How a Zeeman field on N6 polarizes the rest of cyanuric chloride

Cyanuric chloride, C₃Cl₃N₃, has the SMILES Clc1nc(Cl)nc(Cl)n1, whose order numbers its heavy atoms. It is held planar, with these (y, z) in Å and their images under y → −y: Cl1 (−2.59, 1.49), C2 (−1.11, 0.64), N3 (−1.19, −0.69), C4 (0, −1.28), Cl5 (0, −2.99), N9 (0, 1.37). Ĥ is the Coulomb Hamiltonian of 12 π electrons (78 more are frozen) in 9 orbitals: π₁² π₂² π₃² π₄² π₅² π₆² of Hartree–Fock (RHF) in cc-pVDZ, and the 3 virtual π combinations closest to the STO-3G space. Its rounded integrals define a finite-basis problem, not the continuum one. Energies are in Eh, with totals counted from E(RHF) = −1655.469 Eh. The Fock levels are π₁ −0.683, π₂ −0.561, π₃ −0.561, π₄ −0.485, π₅ −0.442 (32% on N9), π₆ −0.441 (25% each on N3 and N6), π₇ 0.130 (31% each on C2 and C7), π₈ 0.132 (42% on C4) and π₉ 0.351. Percentages are uncertified weights of orbitals on atoms and, below, of vectors in excitations i → a of the RHF determinant (only the largest are listed).

ψ is the lowest of 1292 ¹A₁ states (in C₂v), with energy E₀. Let O_b be the π spin S_z on atom b, in Löwdin-orthogonalized projections of the valence STO-3G functions. Adding −εO_a to Ĥ, where a is N6, changes ⟨O_b⟩ by εR_b to first order. Bound R_b, first when b is Cl1. Bounds are rounded outwards. Widths are taken from the printed bounds; other table entries, intermediate steps and diagnostics use unrounded values.

As an exception, the self-response's ratio to the uncoupled one comes from the printed numbers. Its range is rounded outwards.

R_b = 2⟨f|K⁻¹|g⟩, where K = Ĥ − E₀, and f and g are O_aψ and O_bψ, both triplets. An untimed diagonalization, then verified, supplies ψ and the gap in K ⪰ Δ for each symmetry in which f has a part:
symmetry | states | lowest state | Δ | f consists of | ‖f‖ | ‖g‖ | ⟨f, g⟩
³A₁ | 1692 | 36% π₆ → π₇ | 0.197 | 33% π₆ → π₇ and 17% π₁ → π₉ | 0.2881 | 0.0934 | −0.0028
³B₂ | 1710 | 35% π₅ → π₇ | 0.248 | 29% π₆ → π₉ and 19% π₁ → π₇ | 0.2655 | 0.0933 | 0.0007

For any x and y, with residuals r = f − Kx and s = g − Ky, J = ⟨f, y⟩ + ⟨x, s⟩ is off by ⟨r|K⁻¹|s⟩. As ‖2K⁻¹ − 1/Δ‖ ≤ 1/Δ, R_b lies in 2J + (⟨r, s⟩ ± ‖r‖‖s‖)/Δ, summed over symmetries (Barnsley–Robinson). With x = y = 0 this is (−0.002833 ± 0.2881×0.09341)/0.197 + (0.0006618 ± 0.2655×0.09329)/0.248 ≈ [−0.25, 0.23]. Taking x = f/ω, with f's mean excitation energy ω = 0.275 and 0.329, and y likewise, gives −0.0257 + (−0.0006923 ± 0.1505×0.02064)/0.197 + (−0.0003447 ± 0.08567×0.01938)/0.248 ≈ [−0.054, −0.008]. Later rows make J stationary in larger spaces: the span of O_cψ over all atoms c, or excitations of the determinant. Widths are relative to the uncertified R_b = −0.0355.
x and y | dimension | ms | 2J | centre shift | ± | R_b | relative width | R_a
x = y = 0 | 0 | 20 | 0 | −0.012 | 0.236 | [−0.25, 0.23] | 1350% | [0.00, 1.42]
x ∝ f, y ∝ g | 2 | 31 | −0.0257 | −0.0049 | 0.0225 | [−0.054, −0.008] | 130% | [1.03, 1.33]
span of all O_cψ | 8 | 26 | −0.0307 | −0.0064 | 0.0193 | [−0.057, −0.017] | 113% | [1.05, 1.34]
singles | 18 | 47 | −0.024 | −0.023 | 0.151 | [−0.20, 0.11] | 873% | [0.81, 1.99]
up to doubles | 216 | 46 | −0.026 | −0.022 | 0.134 | [−0.19, 0.09] | 789% | [0.91, 2.02]
up to triples | 1026 | 56 | −0.0351 | −0.0021 | 0.0135 | [−0.051, −0.023] | 79% | [1.14, 1.27]
up to quadruples | 2331 | 110 | −0.0353 | −0.0012 | 0.0052 | [−0.042, −0.031] | 31% | [1.154, 1.208]
up to quintuples | 3213 | 190 | −0.0355185 | 0.0000114 | 0.0000286 | [−0.035536, −0.035478] | 0.16% | [1.16000, 1.16011]

The 8 vectors made from the correlated ψ give an interval 7.0 times narrower than the 216 excitations of the determinant.

For all atoms, beside the uncertified sum over uncoupled RHF orbitals:
b | bonds from N6 | ⟨f, g⟩ | uncoupled | x ∝ f, y ∝ g | span of all O_cψ | up to quintuples | first of all the trial spaces to fix the sign
N6 | 0 | 0.1535 | 0.326 | [1.03, 1.33] | [1.05, 1.34] | [1.16000, 1.16011] | x ∝ f, y ∝ g
C4 | 1 | −0.0735 | −0.123 | [−0.71, −0.45] | [−0.73, −0.48] | [−0.57640, −0.57626] | x ∝ f, y ∝ g
C7 | 1 | −0.0731 | −0.122 | [−0.73, −0.44] | [−0.74, −0.47] | [−0.57723, −0.57708] | x ∝ f, y ∝ g
N3 | 2 | 0.0125 | 0.0004 | [0.11, 0.41] | [0.13, 0.41] | [0.24192, 0.24203] | x ∝ f, y ∝ g
Cl5 | 2 | −0.0035 | −0.011 | [−0.059, −0.015] | [−0.062, −0.023] | [−0.041056, −0.040998] | x ∝ f, y ∝ g
Cl8 | 2 | −0.0035 | −0.011 | [−0.061, −0.015] | [−0.063, −0.023] | [−0.041749, −0.041691] | x ∝ f, y ∝ g
N9 | 2 | 0.0124 | 0.0003 | [0.10, 0.36] | [0.13, 0.39] | [0.238756, 0.238853] | x ∝ f, y ∝ g
C2 | 3 | −0.0227 | −0.051 | [−0.50, −0.21] | [−0.53, −0.26] | [−0.36918, −0.36902] | x ∝ f, y ∝ g
Cl1 | 4 | −0.0022 | −0.008 | [−0.054, −0.008] | [−0.057, −0.017] | [−0.035536, −0.035478] | x ∝ f, y ∝ g

Alternation of the sign with the number of bonds provably fails at Cl5, Cl8 and Cl1. By the best bounds on R_a, the self-response is 3.55 to 3.56 times the uncoupled one.